Frustrating spins 5/2 on a 6-site fragment of the face-centred cubic lattice

All 6 sites have spin s = 5/2. H = Σ J Sᵢ·Sⱼ over 10 bonds:
J = 1 on 1–2, 1–3, 2–4, 2–5, 2–6, 3–5, 3–6
J = x on 2–3, 4–5, 5–6
As x rises from 0, bound the first point x* at which the ground state's total spin changes.

Bounds are rounded outwards (lower ones down, upper ones up), and the intercepts and slopes of the states' lines are rounded up. Percentages come from the printed bounds.

Write H = A + xB. For x ≤ 0, Lieb–Mattis applies to the sublattices {1,4,5,6} and {2,3}, of spins 4×5/2 = 10 and 2×5/2 = 5, so S = 5. Let E be the lowest energy with S = 5, and F that of the other 15 sectors. Certified diagonalization (0.5 s) gives, at x = 0:
S | multiplets | energy ≥ | slope ⟨B⟩ ≤
1 | 315 | −38.351 | 7.035
2 | 475 | −40.748 | 9.200
3 | 575 | −43.281 | 11.845
4 | 609 | −45.893 | 14.940
5 | 581 | −48.555 | 18.468
6 | 505 | −43.747 | 18.085
7 | 405 | −38.008 | 17.780
8 | 300 | −31.310 | 17.566
The 8 sectors left out have energy ≥ −36.251.

Split B into solvable pieces, with S(…) summing spins:
  S₅·S(4,6) ≥ −(5/2)×(5 + 1) = −15
  S₂·S₃ ≥ −(5/2)×(5/2 + 1) = −8.75
So B ≥ −15 − 8.75 = −23.75. By Weyl, F ≥ −45.893 − 23.75x while E's state at x = 0 gives E ≤ −48.554 + 18.468x, so x* ≥ 2.661/42.218 ≥ 0.0630.

E and F are concave, so they lie above their chords and below their states' lines ⟨A⟩ + x⟨B⟩. The spin holds while one of E's lines is under F's chords, and has changed once one of F's lines is under E's chords. A coarse scan first finds the spin changed at x = 1, so start there.
x = 1: E ≥ −33.046 with line −30.22 − 2.825x, and F ≥ −37.966 (S = 2) with line −30.874 − 7.09x.
  −48.554 + 18.468x minus F's chord is −2.661 at 0 and 7.88 at 1, so x* ≥ 1×2.661/10.541 ≥ 0.25.
  −30.874 − 7.09x minus E's chord is 17.681 at 0 and −4.918 at 1, so x* ≤ 1×17.681/22.599 ≤ 0.79.
x = 0.5: E ≥ −39.424 with line −48.36 + 17.874x, and F ≥ −39.304 (S = 4) with line −44.951 + 11.298x.
  [0, 0.5] is safe: at worst, at 0.5, −39.423 < −39.304.
  −48.36 + 17.874x minus F's chord is −0.119 at 0.5 and 7.48 at 1, so x* ≥ 0.5 + 0.5×0.119/7.599 ≥ 0.507.
  −44.951 + 11.298x minus E's chord is 0.122 at 0.5 and −0.607 at 1, so x* ≤ 0.5 + 0.5×0.122/0.729 ≤ 0.584.
x = 0.6: E ≥ −37.656 with line −48.128 + 17.456x, and F ≥ −38.212 (S = 4) with line −44.518 + 10.512x.
  −48.36 + 17.874x minus F's chord is −0.119 at 0.5 and 0.5764 at 0.6, so x* ≥ 0.5 + 0.1×0.119/0.6954 ≥ 0.5171.
  −44.951 + 11.298x minus E's chord is 0.122 at 0.5 and −0.5162 at 0.6, so x* ≤ 0.5 + 0.1×0.122/0.6382 ≤ 0.5192.
x = 0.518: E ≥ −39.1025 with line −48.3312 + 17.8163x, and F ≥ −39.1012 (S = 4) with line −44.8842 + 11.1645x.
  [0.5, 0.518] is safe: at worst, at 0.518, −39.1023 < −39.1012.
  −48.3312 + 17.8163x minus F's chord is −0.0011566 at 0.518 and 0.57058 at 0.6, so x* ≥ 0.518 + 0.082×0.0011566/0.5717366 ≥ 0.5181.
  −44.8842 + 11.1645x minus E's chord is 0.001511 at 0.518 and −0.5295 at 0.6, so x* ≤ 0.518 + 0.082×0.001511/0.531011 ≤ 0.5183.

So 0.5181 ≤ x* ≤ 0.5183. The width is 0.039% of the lower end, and Weyl's bound reached 12% of that end. To first order in x, S = 4 would cross at (−45.893 + 48.555)/(18.468 − 14.94) ≈ 0.755. Classical spins start to cant near 0.500. Further diagonalization finds a ground state with S = 4 at x = 0.52; S = 2 at x = 1 and 1.5; S = 3 at x = 2, 3 and 5; S = 2 at x = 10.